3-state Potts model on the square-octagon lattice, with J₁, J₂, J₃ and J₄

The infinite square-octagon lattice consists of the integer points (x, y) with exactly one coordinate divisible by 3, with metric R² = x² + y². Each site has one of 3 colours s, and H = Σ J δ(sᵢ, sⱼ), counting each pair once, with couplings labelled by symmetry class.

class | R² | example | pairs per site
1 | 1 | (1,0) to (2,0) | 1/2
2 | 2 | (1,0) to (0,1) | 1
3 | 4 | (−1,0) to (1,0) | 1/2
4 | 5 | (2,0) to (0,1) | 2

Bound the ground-state energy per site, E₀, for (J₁, J₂, J₃, J₄) = (3, −1, 1, −1), (4, 3, 1, 1), (10, 2, 1, 5) and (8, 4, −2, 3).

With spatial averages P = ⟨δ(sᵢ, sⱼ)⟩, the energy per site is E = (1/2)J₁P₁ + J₂P₂ + (1/2)J₃P₃ + 2J₄P₄. An inequality that holds in every state of a small cluster can be averaged over all the cluster's symmetry images. That makes it a linear constraint on these moments in any configuration, periodic or not. Below, a, b, c, … are the values on a cluster's sites, in order, and brackets give the classes of their pairs. Each step adds a constraint that the last optimum violates, and minimizes E again. The steps were picked from a wider search, with the final certificate known.

For (3, −1, 1, −1), E = (3/2)P₁ − P₂ + (1/2)P₃ − 2P₄. Term by term, E ≥ −3 at the moments (P₁, P₂, P₃, P₄) = (0, 1, 0, 1).
On the triangle a (1,0), b (2,0), c (0,1) [ab in class 1; ac in 2; bc in 4], weights 1, 1, −1 give ⟨Σ N²⟩ = 3 + 2P₁ − 2P₂ − 2P₄ ≥ 1, or L₁ = 1 + P₁ − P₂ − P₄ ≥ 0. Here N is the total weight of the sites of one colour, and 3 integers with a given sum have the least Σ N² when as equal as possible. It was −1 at the last optimum; now linear programming gives E ≥ −2 at (0, 0, 0, 1).
On the triangle a (−1,0), b (1,0), c (0,2) [ab in 3; ac, bc in 4], weights 1, 1, −1 give ⟨Σ N²⟩ = 3 + 2P₃ − 4P₄ ≥ 1, or L₂ = 1 + P₃ − 2P₄ ≥ 0. It was −1; now E ≥ −3/2 at (0, 1/2, 0, 1/2).
The certificate is E + 3/2 = L₁ + (1/2)L₂ + (1/2)P₁, in which no term is negative. From above, a search of periodic cells suggests colour 1 where 3x + y ≡ 0, 1, 5 mod 6; otherwise colour 2 (8-site cell). Per cell 0 of 4, 0 of 8, 4 of 4 and 16 of 16 pairs are alike, and the moments are (0, 0, 1, 1), so E₀ = −3/2.
Relative to the ordering energy (a uniformly random configuration’s energy minus this one’s), −1/3 + 3/2 = 7/6, the gap went 129%, 43%, 0, and dropping one constraint reopens it to 86% (L₁) or 43% (L₂). The simpler choice of colour 1 everywhere has moments (1, 1, 1, 1), so the certificate's nonzero term is P₁ = 1, and it lies (1/2)·1 = 1/2 above the lower bound.

For (4, 3, 1, 1), E = 2P₁ + 3P₂ + (1/2)P₃ + 2P₄. With L₁ and L₂, E ≥ 0 at (0, 0, 0, 0).
On a (0,−1), b (1,0), c (2,0), d (0,1) [bc in 1; ab, bd in 2; ad in 3; ac, cd in 4], unit weights give ⟨Σ N²⟩ = 4 + 2P₁ + 4P₂ + 2P₃ + 4P₄ ≥ 4+1+1, or L₃ = −1 + P₁ + 2P₂ + P₃ + 2P₄ ≥ 0. It was −1; now E ≥ 1/2 at (0, 0, 1, 0).
On a (1,0), b (2,0), c (0,1), d (3,1), e (0,2), f (3,2), with [ab] for δ(a, b), add these lines, whose means follow the arrows:
  [ab] + [ce] + [df] → 3P₁
  [ac] + [bd] → 2P₂
  [ad] + [ae] + [bc] + [bf] → 4P₄
  [cd] − [ef] → 0, in a further class 6′, with R² = 9
Over 3⁶ states the least sum is 1, so L₄ = −1 + 3P₁ + 2P₂ + 4P₄ ≥ 0. It was −1; now E ≥ 3/4 at (0, 0, 1/2, 1/4).
The certificate is E − 3/4 = (1/2)L₃ + (1/4)L₄ + (3/4)P₁ + (3/2)P₂. Take colour 1 where 2x + 3y ≡ 2, 5 mod 6; colour 2 for 0, 4; otherwise colour 3 (8-site cell). Per cell 0 of 4, 0 of 8, 2 of 4 and 4 of 16 pairs are alike, which matches the optimum, so E₀ = 3/4.
Relative to the ordering energy, 5/2 − 3/4 = 7/4, the gap went 43%, 14%, 0, and dropping one constraint reopens it to 14% (L₃) or 14% (L₄). For general couplings the multipliers are J₃/2 on L₃, (2J₄ − J₃)/4 on L₄, (2J₁ + J₃ − 6J₄)/4 on P₁ and (2J₂ − J₃ − 2J₄)/2 on P₂. Varying J₄ alone, the proof holds for 1/2 ≤ J₄ ≤ 3/2.

For (10, 2, 1, 5), E = 5P₁ + 2P₂ + (1/2)P₃ + 10P₄. With L₁ to L₄, E ≥ 1 at (0, 1/2, 0, 0).
The certificate is E − 1 = (1/2)L₃ + (1/2)L₄ + 3P₁ + 7P₄. Take colour 1 where x − y ≡ 1, 5 mod 9; colour 2 for 4, 8; otherwise colour 3 (12-site cell). Per cell 0 of 6, 6 of 12, 0 of 6 and 0 of 24 pairs are alike, which matches the optimum, so E₀ = 1.
Relative to the ordering energy, 35/6 − 1 = 29/6, dropping one constraint reopens the gap to 10% (L₄). Dropping just L₃ costs nothing. As P₃ = L₃ − L₄ + 2P₁ + 2P₄, and P₃ ≥ 0 always, any configuration within ε of E₀ has 0 ≤ P₃ ≤ 2ε.

For (8, 4, −2, 3), E = 4P₁ + 4P₂ − P₃ + 6P₄. With L₁ to L₄, E ≥ 1/3 at (1/3, 0, 1, 0).
On a (1,0), b (2,0), c (0,1), d (3,1), e (0,2), f (1,3), add:
  [ab] + [ce] → 2P₁
  [ac] + [bd] + [ef] → 3P₂
  [ad] + [ae] + [bc] + [cf] → 4P₄
  [be] − [df] → 0, in a further class 5, with R² = 8
Over 3⁶ states the least sum is 1, so L₅ = −1 + 2P₁ + 3P₂ + 4P₄ ≥ 0. It was −1/3; now E ≥ 1/2 at (0, 0, 1, 1/4).
The certificate is E − 1/2 = L₄ + (1/2)L₅ + (1/2)P₂ + (1 − P₃). Take colour 1 at (0,−1), (3,−1), (0,1), (3,1); colour 2 at (−1,0), (1,0), (3,2), (−1,3), (1,3), (3,4); otherwise colour 3, with periods (6,0), (0,6) (16-site cell). Per cell 0 of 8, 0 of 16, 8 of 8 and 8 of 32 pairs are alike, which matches the optimum, so E₀ = 1/2.
Relative to the ordering energy, 13/3 − 1/2 = 23/6, the gap went 4.3%, 0, and dropping one constraint reopens it to 4.3% (L₄) or 4.3% (L₅). For general couplings the multipliers are (J₁ − 2J₄)/2 on L₄, (3J₄ − J₁)/2 on L₅, (J₁ + 2J₂ − 5J₄)/2 on P₂ and −J₃/2 on (1 − P₃). Varying J₃ alone, the proof holds for J₃ ≤ 0. Above 0 the structure is beaten by colour 1 where 2x + 3y ≡ 2, 5 mod 6; colour 2 for 0, 4; otherwise colour 3 (8-site cell), with moments (0, 0, 1/2, 1/4).

The searches whose results were kept took 0.09 s, with candidate clusters and inequalities already listed.